A nuclear rotor with two frozen quasiparticles at spin 9: bounds from sums of squares

A rigid core with rotational constants a_k = 1, 2, 6 carries a fixed angular momentum j = (11/2, 0, 9/2). Its energy is Σ a_k (S_k − j_k)², less the constant 151.75. On the 19 states of S = 9, with [S_x, S_y] = iS_z,
H = S_x² + 2 S_y² + 6 S_z² − 11 S_x − 54 S_z.
Bound the lowest eigenvalue E.

Bounds are rounded outwards (lower ones down, upper ones up). Gaps and percentages come from the printed numbers, unless stated otherwise.

A coherent state along the unit vector n has ⟨S_x²⟩ = 76.5 n_x² + 4.5, so ⟨H⟩ = 76.5 n_x² + 153 n_y² + 459 n_z² − 99 n_x − 486 n_z + 40.5. At n = (√0.6975, 0, 0.55), E ≤ −117.27. At the unrounded minimum the curvatures of ⟨H⟩/S are 30.17 and 72.45, so harmonic fluctuations would lower its −117.275 by (√72.45 − √30.17)²/4, to −119.554 (uncertified). With m the projection on the unrounded best n, the states m = 8 and 7 lie 51.3 and 101 above m = 9, and |⟨9|H|7⟩| ≈ 15.4. Mixing m ≥ 7 gives E ≤ −119.636, m ≥ 5 gives E ≤ −119.830 and m ≥ 1 gives E ≤ −119.862.

Berezin–Lieb. H is an integral over coherent-state projectors, which resolve the identity, of a function found by S_x → 10 n_x and S_x² → 10·10.5 n_x² − 5. So E is at least that function's minimum on the sphere. The function is 105 n_x² + 210 n_y² + 630 n_z² − 110 n_x − 540 n_z − 45. Adding −42 (n² − 1) and completing squares, E ≥ −45 + 42 − 55²/63 − 270²/588 ≥ −175.00.

Real squares. Adding −0.33 times the Casimir S_x² + S_y² + S_z² = 90 gives H − 29.7 = 0.67 S_x² + 1.67 S_y² + 5.67 S_z² − 11 S_x − 54 S_z. Completing each square, E ≥ 29.7 − 5.5²/0.67 − 27²/5.67 ≥ −144.03. Equality would need the sharp values S_x ≈ 8.21, S_y = 0 and S_z ≈ 4.76, against ΔS_y ΔS_z ≥ |⟨S_x⟩|/2 ≈ 4.105.

Complex squares are positive too, and bring in the commutators:
A = 0.542 S_x + 0.18 iS_y − 4.067, A†A = 0.293764 S_x² + 0.0324 S_y² − 4.408628 S_x − 0.09756 S_z + 16.540489,
B = 5.542 S_z − 2.866 iS_y − 26.91, B†B = 8.213956 S_y² + 30.713764 S_z² − 15.883372 S_x − 298.27044 S_z + 724.1481.
With −0.458 times the Casimir,
H − 41.22 = 0.542 S_x² + 1.542 S_y² + 5.542 S_z² − 11 S_x − 54 S_z = A†A/0.542 + B†B/5.542 + r S_y² − 4.067²/0.542 − 26.91²/5.542,
where r = 1.542 − 0.18²/0.542 − 2.866²/5.542 ≈ 9.3×10⁻⁵ > 0. So E ≥ 41.22 − 4.067²/0.542 − 26.91²/5.542 ≥ −119.97.

Diagonalization gives E ≤ −119.86257, which is about 2.59 below the best coherent state's −117.275. Gaps are shares of that 2.59. The ground state's unrounded moments give ⟨A†A/0.542⟩ ≈ 0.090, ⟨B†B/5.542⟩ ≈ 0.0096 and ⟨r S_y²⟩ ≈ 0.00066. The harmonic estimate is too high by 12%. The best sums of squares of polynomials of degree d in the spin give these bounds, beside the (uncertified) moments of their dual solutions. Each row has its own certificate, which isn't printed, so d = 1 can beat the rounded squares above.
d | operators | E ≥ | gap | ⟨S_x²⟩ | ⟨S_y²⟩ | ⟨S_z²⟩ | ⟨S_x⟩ | ⟨S_z⟩ | time
1 | 4 | −119.96228 | 3.8% | 57.22 | 7.26 | 25.52 | 7.51 | 4.86 | 10 ms
2 | 9 | −119.86271 | 0.0054% | 57.31 | 7.12 | 25.57 | 7.50 | 4.86 | 40 ms
exact | – | −119.86258 | – | 57.31 | 7.12 | 25.57 | 7.50 | 4.86 | –

For other spins, with the linear terms multiplied by S/9, the energy, that scale and each method's gap are below. The row S = 9 uses the figures above, and the others unrounded ones.
S | E ≤ | scale | Berezin–Lieb | real squares | d = 1 | d = 2
2 | −1.44 | 0.464 | 3157% | 1091% | 16% | ≤0.01%
9/2 | −23.34 | 1.24 | 2352% | 958% | 7.2% | 0.083%
9 | −119.86 | 2.59 | 2129% | 933% | 3.8% | 0.0054%
18 | −533.08 | 5.28 | 2027% | 924% | 2.0% | ≤0.01%
36 | −2240.21 | 10.7 | 1977% | 919% | 1.0% | ≤0.01%